A one-dimensional complex A₃B with contact forces

The real line holds three bosons A of mass 3 and charge −1 and one particle B of mass 4 and charge 2. H = Σpᵢ²/2mᵢ + Σgᵢⱼδ(xᵢ − xⱼ) over six pairs (ħ = 1), with the charges' products g(AA) = 1 and g(AB) = −2. Is A₃B stable, and where is the bottom E of its spectrum?

Decimal bounds, including those on the margin of stability, are rounded outwards (lower ones down, upper ones up). Percentages come from the printed bounds.

A pair of reduced mass μ has the cusp exp(−κ|x|), with κ = −μg: κ(AA) = −1 × 3/2 = −3/2 and κ(AB) = 2 × 12/7 = 24/7. So AB is bound at −½ × 24/7 × 2 = −24/7.

Hall–Post: the internal kinetic energy is the sum of the pairs' relative ones with weights (mᵢ + mⱼ)/13, and each weight divides that pair's energy. Dropping the AA repulsion leaves E ≥ −3 × (24/7)/(7/13) = −936/49 ≥ −19.1021.

Barta: E is at least the least Hψ/ψ of any positive ψ. The product ψ of the six cusps cancels every δ, and decays in each gap at the rate a = Σκ of the pairs spanning it. With vᵢ = −∂ᵢ ln ψ/mᵢ, the two orderings up to reflection have
ordering | a | v | Hψ/ψ = −Σ½mv² | probability
AAAB | 3/7, 27/7, 72/7 | −1/7, −8/7, −15/7, 18/7 | −3/98 − 96/49 − 675/98 − 648/49 = −1083/49 | 1/25
AABA | 3/7, 27/7, 3/7 | −1/7, −8/7, 6/7, 1/7 | −3/98 − 96/49 − 72/49 − 3/98 = −171/49 | 24/25
The least value, in AAAB, proves E ≥ −1083/49 ≥ −22.1021. The probabilities go as 1/Πa, and averaging gives E ≤ −741/175 ≤ −4.2342.

The v need not be a gradient. Squaring ∂ᵢ + mᵢvᵢ proves E ≥ −max Σ½mv² whenever the separation speeds of two neighbours, before and after their exchange, add up to at least −2g: −2 for AA and 4 for AB. The optimum rounds to this, with v reversed and negated in mirror images.
ordering | v | Σ½mv²
AAAB | 0, −0.48, −1.48, 1.46 | 7.8944
AABA | −0.55, −1.55, 0.45, 1.51 | 7.88265
In AABA, for instance, AA has 2 × (−1) = −2, AB has 2 + 2 = 4 with ABAA and BA has 1.06 + 2.94 = 4 with AAAB. Hence E ≥ −7.8944.

For an upper bound, let the rate in a gap depend freely on the two groups that it separates: a = 2.2 for A–A₂B, 8.3 for B–A₃ and 5.2 for A₂–AB.
ordering | probability | v | Σ½mv² | contacts Σga
AAAB | 0.2095 | −11/15, −1, −31/30, 2.075 | 12.52 | 2.2 + 5.2 − 16.6 = −9.2
AABA | 0.7905 | −11/15, −1, 0.75, 11/15 | 4.238 | 2.2 − 10.4 − 4.4 = −12.6
The unrounded entries give E ≤ −5.9141, and sums of 3, 8 and 24 such functions, with identical particles told apart and then symmetrized, give −6.2830, −6.3940 and −6.4288 (1.1 s).

Against E ≤ −6.4288, relative gaps are 197% for Hall–Post, 244% for Barta and 23% for the unrounded v, whose bound is −7.8878 (8 ms). Dropping the AA repulsion lowers that to −11.203. Uncertified, the optimum's multipliers (and the trial state) give probability 0.564 (0.721) to AABA and 0.436 (0.279) to AAAB, while ⟨δ⟩ is 0.52 (0.95) for AA and 2.89 (2.62) for AB.

The same bound on the fragments gives thresholds of at least −5.9816 for A + A₂B, −24/7 for A₂ + AB and 0 for B + A₃. So A₃B is stable, by at least 0.4472, or about 7.0% of |E|.